Sharing out the kinetic energy in LiH₂⁴⁺ as a bent triatomic

Nuclei 1–3, of charges 3, 1, 1, are fixed in the xy plane with R₁₂ = 0.6, R₂₃ = 0.6 and an angle of 120° at 2, which the x axis bisects. An electron in ℝ³, at distances r₁, r₂, r₃ from them, has H = −½Δ − 3/r₁ − 1/r₂ − 1/r₃ in atomic units. How well do fragments of fewer than 3 nuclei bound its ground energy E from below?

Bounds are rounded outwards (lower ones down, upper ones up). Gaps, and the percentages of them closed, come from the printed bounds.

The point group is Cs, and no two sites are equivalent. The distances are
site | to 1 | to 2 | to 3
1 | 0 | 0.6 | 1.04
2 | 0.6 | 0 | 0.6
3 | 1.04 | 0.6 | 0

If H is an average of Hamiltonians with charges on fewer sites, E is at least the average of their ground energies, since H's ground state is a trial state for each of these fragments. Single atoms do best with charge 5 each and the weights 3/5, 1/5 and 1/5, which gives E ≥ −12.5. For more sites, a search with linear programs picks weights, and charges in steps of 0.5. Pairs are certified in spheroidal coordinates.

With nearest-neighbour pairs:
−½Δ − 4/r₁ − 1/r₂ (sites 0.6 apart) ≥ −9.673, weight 3/4
−½Δ − 1/r₂ − 4/r₃ (sites 0.6 apart) ≥ −9.673, weight 1/4
The charges add up: (3/4)(4) = 3 on {1}; (3/4)(1) + (1/4)(1) = 1 on {2}; (1/4)(4) = 1 on {3}. So E ≥ −(3/4)(9.673) − (1/4)(9.673) ≥ −9.673.

With all pairs:
−½Δ − 3/r₁ − 2/r₂ (sites 0.6 apart) ≥ −8.037, weight 1/2
−½Δ − 3/r₁ − 2/r₃ (sites 1.04 apart) ≥ −6.562, weight 1/2
The charges add up: (1/2)(3) + (1/2)(3) = 3 on {1}; (1/2)(2) = 1 on {2}; (1/2)(2) = 1 on {3}. So E ≥ −(1/2)(8.037) − (1/2)(6.562) ≥ −7.300.

All 3 nuclei together, with 12 Sturmian shells each, give −7.201 ≤ E ≤ −7.185 in 1.9 s. Gaps are measured from −7.185.
fragments | site sets tried | lower | gap/(−E) | previous gap closed | added time
atoms | 3 | −12.5 | 74% | – | –
nearest-neighbour pairs | 2 | −9.673 | 35% | 53% | 0.3 s
all pairs | 3 | −7.300 | 1.6% | 95% | 0.2 s

By weight, the chosen pairs are 0.820 apart, against 0.747 over all 3 pairs. Searching again without one pair takes −7.300 to −9.673 for {1,3} and −8.976 for {1,2}. The pair bound lets each fragment choose its own state, with these uncertified moments:
state | ⟨−½Δ⟩ | ⟨1/r⟩ at 1 | ⟨1/r⟩ at 2 | ⟨1/r⟩ at 3
{1,2}, charges 3, 2 | 5.11 | 2.99 | 2.09 | –
{1,3}, charges 3, 2 | 4.29 | 2.83 | – | 1.18
all 3 | 4.7 | 2.99 | 1.84 | 1.10